Model of an ion on its second red and first blue sidebands with a Stark term: which of two sectors lies lower

A doublet (σz = ±1, σ₊ = σ₋† = |↑⟩⟨↓|) couples to an untruncated oscillator a. In units of a's quantum,
H = a†a + 0.5σz + 0.1σz a†a + 0.2(a²σ₊ + a†²σ₋) + 0.6(a†σ₊ + aσ₋).
E₁ is the lowest energy among the states that H connects to |0,↓⟩ (no quanta), and E₂ the same for |0,↑⟩. Enclose E₂ − E₁.

Bounds are rounded outwards (lower ones down, upper ones up), and pivots are rounded down. Gaps come from the printed numbers.

First sector. a²σ₊ annihilates |0,↓⟩, and a†σ₊ and a†²σ₋ alternately generate |0,↓⟩, |1,↑⟩, |3,↓⟩, |4,↑⟩, |6,↓⟩, …. In this chain d(n) = ⟨n|H|n⟩ and β(n) = ⟨n−1|H|n⟩², counting sites from 0.
|3j,↓⟩: d(2j) = 3j − 0.5 − 0.1(3j) = 2.7j − 0.5, β(2j) = 0.04(3j)(3j−1).
|3j+1,↑⟩: d(2j+1) = (3j+1) + 0.5 + 0.1(3j+1) = 3.3j + 1.6, β(2j+1) = 0.36(3j+1).
Thus d = −0.5, 1.6, 2.2, 4.9, 4.9, 8.2, 7.6, 11.5, … and β = 0, 0.36, 0.24, 1.44, 1.2, 2.52, 2.88, 3.6, ….

Second sector. aσ₋ annihilates |0,↑⟩, and a†²σ₋ and a†σ₊ alternately generate |0,↑⟩, |2,↓⟩, |3,↑⟩, |5,↓⟩, |6,↑⟩, ….
|3j,↑⟩: d(2j) = 3j + 0.5 + 0.1(3j) = 3.3j + 0.5, β(2j) = 0.36(3j).
|3j+2,↓⟩: d(2j+1) = (3j+2) − 0.5 − 0.1(3j+2) = 2.7j + 1.3, β(2j+1) = 0.04(3j+2)(3j+1).
Thus d = 0.5, 1.3, 3.8, 4, 7.1, 6.7, 10.4, 9.4, … and β = 0, 0.08, 1.08, 0.8, 2.16, 2.24, 3.24, 4.4, ….

In the first sector, ψ = (50, −14, 3, −1) has Σψ² = 2706 and Σdψ² = −1250 + 313.6 + 19.8 + 4.9 = −911.7, and the links subtract 2(700√0.36 + 42√0.24 + 3√1.44) ≥ 888.3, so ⟨H⟩ ≤ (−911.7 − 888.3)/2706 ≤ −0.665. For any weight q > 0, a link can lower the energy by at most qψ(n)² + (β/q)ψ(n−1)², by a completed square. So H ≥ diag R, with R(n) = d(n) − q(n) − β(n+1)/q(n+1) and q(0) = 0. In the second sector, q(2j) = 3j and q(2j+1) = 0.64(3j+2) give
R(2j) = 3.3j + 0.5 − 3j − 0.0625(3j+1) = 0.1125j + 0.4375,
R(2j+1) = 2.7j + 1.3 − 0.64(3j+2) − 0.36 = 0.78j − 0.34.
Beyond site 3, R(n) ≥ R(4) = 0.6625 ≥ x = 0.364, so there the pivots of H − x, eliminated inwards by p(n) = d(n) − x − β(n+1)/p(n+1), are at least q(n). From q(4) = 6, rounding down:
p(3): 3.636 − 2.16/6 → 3.276
p(2): 3.436 − 0.8/3.276 → 3.191
p(1): 0.936 − 1.08/3.191 → 0.597
p(0): 0.136 − 0.08/0.597 → 0.001
All are positive, so E₂ ≥ 0.364 > −0.665 ≥ E₁.

Conversely, for E₂, ψ = (20, −9, 3, −1) has Σψ² = 491 and Σdψ² = 200 + 105.3 + 34.2 + 4 = 343.5, and the links subtract 2(180√0.08 + 27√1.08 + 3√0.8) ≥ 163.3, so ⟨H⟩ ≤ (343.5 − 163.3)/491 ≤ 0.368. For E₁, q(2j) = 0.8(3j) and q(2j+1) = 0.8(3j+1) give
R(2j) = 2.7j − 0.5 − 0.8(3j) − 0.45 = 0.3j − 0.95,
R(2j+1) = 3.3j + 1.6 − 0.8(3j+1) − 0.05(3j+2) = 0.75j + 0.7.
Beyond site 3, R(n) ≥ R(4) = −0.35 ≥ x = −0.667, and from q(4) = 4.8:
p(3): 5.567 − 1.2/4.8 → 5.317
p(2): 2.867 − 1.44/5.317 → 2.596
p(1): 2.267 − 0.24/2.596 → 2.174
p(0): 0.167 − 0.36/2.174 → 0.001
Hence 1.029 ≤ E₂ − E₁ ≤ 0.368 + 0.667 = 1.035.

With more digits, and the two gaps' sum relative to the splitting of about 1.03:
last site kept | E₁ | E₂ | both gaps/splitting | decided | time
1 | [−0.6662, −0.6593] | [0.361, 0.411] | 0.055 | yes | 7 ms
2 | [−0.6662, −0.6650] | [0.3656, 0.3700] | 0.0054 | yes | 8 ms
3 | [−0.665658, −0.665626] | [0.36571, 0.36617] | 4.8e-4 | yes | 8 ms
4 | [−0.6656552, −0.6656527] | [0.365734, 0.365766] | 3.3e-5 | yes | 6 ms
So 1.031386 ≤ E₂ − E₁ ≤ 1.031422 from the last row, against 1 without the coupling. The last row's upper states have ⟨a†a⟩ ≈ 0.0787 and ⟨σz⟩ ≈ −0.858, against ⟨a†a⟩ ≈ 0.425 and ⟨σz⟩ ≈ 0.637 (uncertified).

With the couplings scaled by λ:
λ | E₂ − E₁
0.25 | [1.00, 1.01]
0.5 | [1.01, 1.02]
0.75 | [1.02, 1.03]
1 | [1.03, 1.04]
1.25 | [1.00, 1.01]
1.5 | [0.949, 0.950]
2 | [0.707, 0.708]